Weighted clusters for the spin-1/2 Heisenberg model in a field on the columnar dimer square lattice, J = (1, 0.3, 0.8), h = 1

Spins 1/2 sit on the infinite columnar dimer square lattice. Its 2D cell has two sites (A1, A2), and A2(−1,0) is A2 shifted by (−1,0) cells. Each cell's four bonds form three symmetry classes:
class 1, J₁ = 1: A1–A2 (making dimers)
class 2, J₂ = 0.3: A1–A2(−1,0) (making dimers)
class 3, J₃ = 0.8: A1–A1(0,1), A2–A2(0,1) (making chains)
H = Σ J Sᵢ·Sⱼ − h Σ Sᶻᵢ counts each bond once, with h = 1 and ħ = 1. Bound the ground-state energy per site, e.

Bounds are rounded outwards (lower ones down, upper ones up). Unless stated otherwise, gaps and percentages come from the printed numbers.

Let c₁, c₂, c₃ be the means of ⟨S·S⟩ over each class and m that of ⟨Sᶻ⟩ over the sites. Then e = 0.5 c₁ + 0.15 c₂ + 0.8 c₃ − m. Let each bond take the field (10/29)|J| from each end. One bond splits by its total Sᶻ, with levels −0.75, 0.25, −11/116, 69/116 in class 1; −0.225, 0.075, −33/1160, 207/1160 in class 2; −0.6, 0.2, −11/145, 69/145 in class 3. Term by term, e ≥ −(1/2) × 0.75 − (1/2) × 0.225 − 0.6 = −1.0875.

Any state bounds e from above. These repeat a unit along the given cell vectors, perhaps with commuting or disjoint gates on top, so that interval arithmetic can evaluate them on the infinite lattice.
optimized unit | repeated by | e ≤
four unentangled spins | (1,0) (0,2) | −0.4487
four spins with 8 commuting gates exp(−iθSᶻSᶻ), one a bond, in local axes | (1,0) (0,2) | −0.5403
one 16-site and one 8-site cluster | (2,−4) (1,4) | −0.5465
one 16-site cluster joined by two 4-site gates | (2,0) (0,4) | −0.5578

For Anderson's cluster bound, spread one cell's total couplings, 1 for c₁, 0.3 for c₂, 1.6 for c₃ and −2 for m, over the matching terms in a cluster, to make an operator W. Averaged over its symmetry copies, ⟨W⟩ = 2e in the ground state, so e ≥ λ/2 for its lowest eigenvalue λ. The weights can be tuned, and other terms added with weights that cancel over equivalent places, since neither changes that average. These are five of 38 clusters tried with tuned weights, each the best trade-off of bound and simplicity in its size range, except IV, picked as a weaker contrast:
I, A1 with its four neighbours and two further sites: A1, A2(−1,0), A2, A1(0,1), A1(0,−1), A2(0,1), A2(0,−1)
II, A1 with its four neighbours and four further sites: A1, A2(−1,0), A2, A1(0,1), A1(0,−1), A2(0,1), A2(0,−1), A1(0,2), A1(0,−2)
III, a class-1 bond with its six neighbours and four further sites: A1, A2, A1(1,0), A2(−1,0), A1(0,1), A1(0,−1), A2(0,1), A2(0,−1), A1(0,2), A1(0,−2), A2(0,2), A2(0,−2)
IV, a square with its eight neighbours: A1, A1(0,1), A2(−1,1), A2(−1,0), A1(0,−1), A1(0,2), A2(−1,−1), A2(−1,2), A2, A1(−1,0), A2(0,1), A1(−1,1)
V, A1 with its four neighbours and nine further sites: A1, A2(−1,0), A2, A1(1,0), A1(0,1), A1(0,−1), A2(−1,1), A2(−1,−1), A2(0,1), A2(0,−1), A1(0,2), A1(0,−2), A2(0,2), A2(0,−2)

The table has certified lower bounds on e, with the number of free weights in brackets. The gap is from a row's best bound to the best trial state's energy, relative to that energy's magnitude, 0.5578.
cluster | sites | bonds by class | equal weights | tuned weights | added pair terms | added three-site terms | gap | seconds
I | 7 | 3+1+4 | −0.6698 | −0.6103 (6) | −0.6053 (14) | −0.6022 (40) | 8.0% | 0.6
II | 9 | 3+1+6 | −0.6920 | −0.5998 (8) | −0.5944 (24) | −0.5897 (90) | 5.7% | 4
III | 12 | 5+2+8 | −0.6427 | −0.5866 (6) | −0.5835 (18) | −0.5812 (74) | 4.2% | 17
IV | 12 | 4+4+8 | −0.6609 | −0.5984 (5) | −0.5903 (17) | −0.5829 (73) | 4.5% | 10
V | 14 | 5+4+10 | −0.6522 | −0.5821 (16) | −0.5761 (80) | not run | 3.3% | 64
On V, tuned weights close 74% of the gap from −0.6522 and added pair terms 6.4%.

Number the sites of III from 1 to 12. Each row's terms share its weight evenly.
for | terms | equal weight | mean in a ground state of that W | tuned weight
c₁ | 1–2 | 0.2 | −0.409 | 0.53
c₁ | 5–7, 6–8 | 0.4 | −0.417 | 0.41
c₁ | 9–11, 10–12 | 0.4 | −0.536 | 0.06
c₂ | 1–4, 2–3 | 0.3 | −0.201 | 0.3
c₃ | 1–5, 1–6, 2–7, 2–8 | 0.8 | −0.329 | 1.23
c₃ | 5–9, 6–10, 7–11, 8–12 | 0.8 | −0.415 | 0.37
m | 1, 2 | −1/3 | −0.008 | −0.92
m | 3, 4 | −1/3 | 0.430 | −0.07
m | 5, 6, 7, 8 | −2/3 | 0.025 | −0.84
m | 9, 10, 11, 12 | −2/3 | 0.015 | −0.17
Equal weights let m be −0.008 on site 1 but 0.430 on the equivalent site 3. Tuning gives these two terms the weights −0.46 and −0.035, and both means become 0.100 in a mixture of the tuned W's lowest states. For total Sᶻ = −1, 0, 1, 2, 3, W's lowest levels are −1.0901, −1.1515, −1.1734, −1.1722, −1.1484, and no other sector goes below the least of them. With these rounded weights, interval Cholesky factorization proves W ≥ −1.1734, so e ≥ −0.5867. The table's −0.5866 comes from a separate certificate, with the weights tuned to seven decimals.

That optimum still tells apart operators that the lattice makes equivalent. Added terms equalize the sets (a) and (b) in turn, each the best of up to four tried, using three of the twelve further free weights.
set | added terms | mean just before its turn | weight
(a) | SˣSˣ + SʸSʸ on 1–2 | −0.282 | 0.322
(a) | SˣSˣ + SʸSʸ on 5–7, 6–8 | −0.289 | −0.016
(a) | SˣSˣ + SʸSʸ on 9–11, 10–12 | −0.303 | −0.306
(b) | SˣSˣ + SʸSʸ on 1–11, 1–12, 2–9, 2–10 | −0.155 | 0.101
(b) | SˣSˣ + SʸSʸ on 5–8, 6–7 | −0.170 | −0.101
The ten earlier weights are now 0.384, 0.377, 0.239, 0.3, 1.279, 0.321, −0.925, −0.071, −0.799, −0.205. With this rounding, W ≥ −1.1682, so e ≥ −0.5841, a gain of 0.0026. With unrounded weights, the two steps bring 85% and 15% of the gain. The table's −0.5835 comes from a separate certificate, with all 18 free weights tuned to seven decimals.

The best lower bound is the table's entry for V with added pair terms, whose certificate isn't printed. So −0.5761 ≤ e ≤ −0.5578, which is 0.1091 to 0.1274 below the unentangled state's −0.4487. Diagonalizing 16 sites with periods (2,0) (0,4) gives an uncertified −0.5736.
uncertified mean | optimum of cluster V | best trial state | difference × coefficient in e
c₁ | −0.3706 | −0.3688 | 0.0009
c₂ | −0.2082 | −0.1496 | 0.0088
c₃ | −0.3114 | −0.2957 | 0.0126
m | 0.1104 | 0.1144 | −0.0040
The last column adds up to 0.0183, which is cluster V's gap.

Retuning cluster III, without added terms, at other values of h gives these bounds, beside its uncertified means:
h | e ≥ | c₁ | c₂ | c₃ | m
0.25 | −0.5450 | −0.46 | −0.26 | −0.34 | 0.01
0.5 | −0.5511 | −0.44 | −0.27 | −0.34 | 0.04
0.75 | −0.5651 | −0.40 | −0.28 | −0.33 | 0.08
1.25 | −0.6181 | −0.32 | −0.25 | −0.29 | 0.15
1.5 | −0.6595 | −0.29 | −0.23 | −0.26 | 0.18
2 | −0.7724 | −0.19 | −0.15 | −0.17 | 0.26
Used as a trial state at another h, the original ground state has energy e + (−m)(h − 1), which can't be below that row's bound. Since e ≤ −0.5578, h = 1.5 gives m ≤ (−0.6595 + 0.5578)/(−0.5) ≤ 0.204 and h = 0.25 gives m ≥ (−0.5450 + 0.5578)/0.75 ≥ 0.017.